A Delsarte–Yudin test of the harmonic frame {0, 1, 3, 9, 11} modulo 16 as a ground state of exp(−r²) on ℂP⁴

N = 16 pure states of a system with 5 levels act as classical particles. Unit vectors x and y have the distance r = √(1 − |⟨x,y⟩|²). The energy E sums exp(−r²) over all 120 pairs, and E₀ is its minimum. The candidate is the states with amplitudes ω^(ja)/√5, where ω = exp(2πi/16), a runs over 0, 1, 3, 9, 11, and j = 0, …, 15.

Bounds are rounded outwards (lower ones down, upper ones up). Unlike other decimals, differences from a bound (also as percentages) use its printed value.

Among the a, the differences 1, 2, …, 8 modulo 16 occur 1, 2, 1, 0, 1, 2, 1, 4 times. So |Σ ω^(ja)|² = 1, 9, 1, 1, 1, 9, 1, 9 for j = 1, …, 8, and dividing by 25 gives the squared overlaps.

With t = |⟨x,y⟩|², a pair has f(t) = exp(t − 1). The zonal polynomials of ℂP⁴ are P₁ = (5t − 1)/4, P₂ = (21t² − 12t + 1)/10, P₃ = (84t³ − 84t² + 21t − 1)/20, … Decimals are calculated from unrounded values, and then rounded.
t | partners n | f | P₁ | P₂ | P₃
1/25 | 10 | 0.382893 | −1/5 | 173/3125 | −1129/78125
9/25 | 5 | 0.527292 | 1/5 | −187/3125 | −1591/78125
So E/N = ½ Σ n f = 3.2327. The candidate's structure factors S_k = 1 + Σ n P_k are S₁ = 0, S₂ = 784/625, S₃ = 11776/15625, so it's a 1-design. Any configuration's S_k are sums of squares, and for h = Σ c_k P_k,
2E/N = 16c₀ − h(1) + Σ n (f − h) + Σ_(k≥1) c_k S_k.
A bound needs h ≤ f and c₁, c₂, … ≥ 0.

Interpolating f at its own 1/25, 1/25, 9/25, 9/25 gives Newton coefficients 0.382893, 0.382893, 0.213611, 0.07508, and h = 0.455677 + 0.396325 P₁ + 0.121741 P₂ + 0.0178762 P₃. It proves E₀/N ≥ 3.1496, and misses the candidate by (c₂S₂ + c₃S₃)/2 ≈ 0.0831.

With S₁ = 0 the 15 partners have the mean t = 11/75, so Jensen's inequality suggests a tangent there. At t = 11/75, f = 0.425993 and f′ = 0.425993, so the tangent is h = 0.448712 + 0.340794 P₁. The slack f − h = (t − 11/75)² f⁽²⁾(ξ)/2 is nonnegative, like every derivative of f. Hence E₀/N ≥ (16c₀ − h(1))/2 ≈ (16 × 0.448712 − 0.789506)/2, and
3.1949 ≤ E₀/N ≤ 3.2327.

These bounds differ by 0.0378, which is 20% of the 0.185 saved over random positions. Of the slack, 31.0% comes from t = 1/25 and 69.0% from t = 9/25. The candidate is not a ground state: numerical descent reaches a verified E/N ≤ 3.1951, which is below the candidate's E/N by 0.0376, or 99% of the gap. So 3.1949 ≤ E₀/N ≤ 3.1951.